Testing ten moments of two boson modes

The a are boson annihilation operators. Does any state have these means?
  (a) ⟨a₁†a₁⟩ = 0.45, ⟨a₁†a₁³⟩ = 0, ⟨a₂†³a₁⟩ = 0, ⟨a₁†²a₁²⟩ = 0.2, ⟨a₂†²a₁²⟩ = 0.4, ⟨a₂†²a₂²⟩ = 0.8, ⟨a₁†a₁a₂²⟩ = 0, ⟨a₁†a₁²a₂⟩ = 0.2, ⟨a₁†a₂†a₁²⟩ = −0.2, ⟨a₁†a₂†a₁a₂⟩ = 0.2
  (b) ⟨a₁†a₁⟩ = 0.96, ⟨a₁†a₁³⟩ = 0, ⟨a₂†³a₁⟩ = 0, ⟨a₁†²a₁²⟩ = 0.16, ⟨a₂†²a₁²⟩ = 0.16, ⟨a₂†²a₂²⟩ = 0.16, ⟨a₁†a₁a₂²⟩ = −0.1, ⟨a₁†a₁²a₂⟩ = −0.2, ⟨a₁†a₂†a₁²⟩ = −0.16, ⟨a₁†a₂†a₁a₂⟩ = 0.16
  (c) ⟨a₁†a₁⟩ = 0.95, ⟨a₁†a₁³⟩ = −0.1, ⟨a₂†³a₁⟩ = 0.1, ⟨a₁†²a₁²⟩ = 0.3, ⟨a₂†²a₁²⟩ = 0, ⟨a₂†²a₂²⟩ = 0.1, ⟨a₁†a₁a₂²⟩ = −0.2, ⟨a₁†a₁²a₂⟩ = 0.5, ⟨a₁†a₂†a₁²⟩ = 0.4, ⟨a₁†a₂†a₁a₂⟩ = 0.25
  (d) ⟨a₁†a₁⟩ = 0.4, ⟨a₁†a₁³⟩ = 0.2, ⟨a₂†³a₁⟩ = 0.5, ⟨a₁†²a₁²⟩ = 0.2, ⟨a₂†²a₁²⟩ = −0.2, ⟨a₂†²a₂²⟩ = 0.9, ⟨a₁†a₁a₂²⟩ = 0, ⟨a₁†a₁²a₂⟩ = 0.1, ⟨a₁†a₂†a₁²⟩ = −0.2, ⟨a₁†a₂†a₁a₂⟩ = 0.3

(a) For A = x₁·a₁†a₁ + x₂·a₁² + x₃·a₂†a₁ + x₄·a₂² with real x, every state has ⟨A†A⟩ = xᵀMx ≥ 0. Here Mᵢⱼ is the real part of ⟨Oᵢ†Oⱼ⟩, for the operators O in A. The given means are real, so the adjoint of each operator has the same mean:
  M₁₁ = ⟨a₁†a₁⟩ + ⟨a₁†²a₁²⟩; M₁₂ = ⟨a₁†a₁³⟩; M₁₃ = ⟨a₁†a₂†a₁²⟩; M₁₄ = ⟨a₁†a₁a₂²⟩
  M₂₂ = ⟨a₁†²a₁²⟩; M₂₃ = ⟨a₁†a₁²a₂⟩; M₂₄ = ⟨a₂†²a₁²⟩
  M₃₃ = ⟨a₁†a₁⟩ + ⟨a₁†a₂†a₁a₂⟩; M₃₄ = ⟨a₂†³a₁⟩
  M₄₄ = ⟨a₂†²a₂²⟩
With the given numbers, M = [[0.65, 0, −0.2, 0], [0, 0.2, 0.2, 0.4], [−0.2, 0.2, 0.65, 0], [0, 0.4, 0, 0.8]]. No principal 2 × 2 minor is negative. Completing squares,
  20xᵀMx = 4(x₂ + 2x₄)² + (1/13)(13x₁ − 4x₃)² + (1/1989)(52x₂ + 153x₃)² − (208/153)x₂².

The squared forms are independent, so a negative coefficient makes xᵀMx negative for some x, and no state has these means. For example, A = −a₂†a₁ + 2a₁² − a₂² demands ⟨a₁†a₁⟩ + 2⟨a₂†³a₁⟩ − 4⟨a₂†²a₁²⟩ + ⟨a₁†a₂†a₁a₂⟩ − 4⟨a₁†a₁²a₂⟩ + 4⟨a₁†²a₁²⟩ + ⟨a₂†²a₂²⟩ ≥ 0, but 0.45 − 4·0.4 + 0.2 − 4·0.2 + 4·0.2 + 0.8 = −0.15.

(b) With the given numbers, M = [[1.12, 0, −0.16, −0.1], [0, 0.16, −0.2, 0.16], [−0.16, −0.2, 1.12, 0], [−0.1, 0.16, 0, 0.16]]. Completing squares,
  50xᵀMx = (1/2)(4x₂ − 5x₃ + 4x₄)² + (1/56)(56x₁ − 8x₃ − 5x₄)² + (1/8302)(593x₃ + 130x₄)² − (11775/4744)x₄².

No state has these means: A = a₂†a₁ + 3a₁² − 3a₂² demands ⟨a₁†a₁⟩ − 6⟨a₂†³a₁⟩ − 18⟨a₂†²a₁²⟩ + ⟨a₁†a₂†a₁a₂⟩ + 6⟨a₁†a₁²a₂⟩ + 9⟨a₁†²a₁²⟩ + 9⟨a₂†²a₂²⟩ ≥ 0, but 0.96 − 18·0.16 + 0.16 + 6·(−0.2) + 9·0.16 + 9·0.16 = −0.08.

(c) With the given numbers, M = [[1.25, −0.1, 0.4, −0.2], [−0.1, 0.3, 0.5, 0], [0.4, 0.5, 1.2, 0.1], [−0.2, 0, 0.1, 0.1]]. Completing squares,
  20xᵀMx = 2(−2x₁ + x₃ + x₄)² + (2/3)(−x₁ + 3x₂ + 5x₃)² + (1/12)(23x₁ + 8x₃)² − (111/4)x₁².

No state has these means: A = −a₂†a₁ + 2a₁² + a₁†a₁ + a₂² demands 2⟨a₁†a₁⟩ − 2⟨a₂†³a₁⟩ + 4⟨a₂†²a₁²⟩ + 2⟨a₁†a₁a₂²⟩ + ⟨a₁†a₂†a₁a₂⟩ − 4⟨a₁†a₁²a₂⟩ − 2⟨a₁†a₂†a₁²⟩ + 4⟨a₁†a₁³⟩ + 5⟨a₁†²a₁²⟩ + ⟨a₂†²a₂²⟩ ≥ 0, but 2·0.95 − 2·0.1 + 2·(−0.2) + 0.25 − 4·0.5 − 2·0.4 + 4·(−0.1) + 5·0.3 + 0.1 = −0.05.

(d) With the given numbers, M = [[0.6, 0.2, −0.2, 0], [0.2, 0.2, 0.1, −0.2], [−0.2, 0.1, 0.7, 0.5], [0, −0.2, 0.5, 0.9]]. Completing squares,
  10xᵀMx = (2/3)(3x₁ + x₂ − x₃)² + (1/12)(4x₂ + 5x₃ − 6x₄)² + (3/8)(5x₃ + 4x₄)² − (41/8)x₃².

No state has these means: A = a₂†a₁ − 2a₁² + a₁†a₁ − a₂² demands 2⟨a₁†a₁⟩ − 2⟨a₂†³a₁⟩ + 4⟨a₂†²a₁²⟩ − 2⟨a₁†a₁a₂²⟩ + ⟨a₁†a₂†a₁a₂⟩ − 4⟨a₁†a₁²a₂⟩ + 2⟨a₁†a₂†a₁²⟩ − 4⟨a₁†a₁³⟩ + 5⟨a₁†²a₁²⟩ + ⟨a₂†²a₂²⟩ ≥ 0, but 2·0.4 − 2·0.5 + 4·(−0.2) + 0.3 − 4·0.1 + 2·(−0.2) − 4·0.2 + 5·0.2 + 0.9 = −0.4.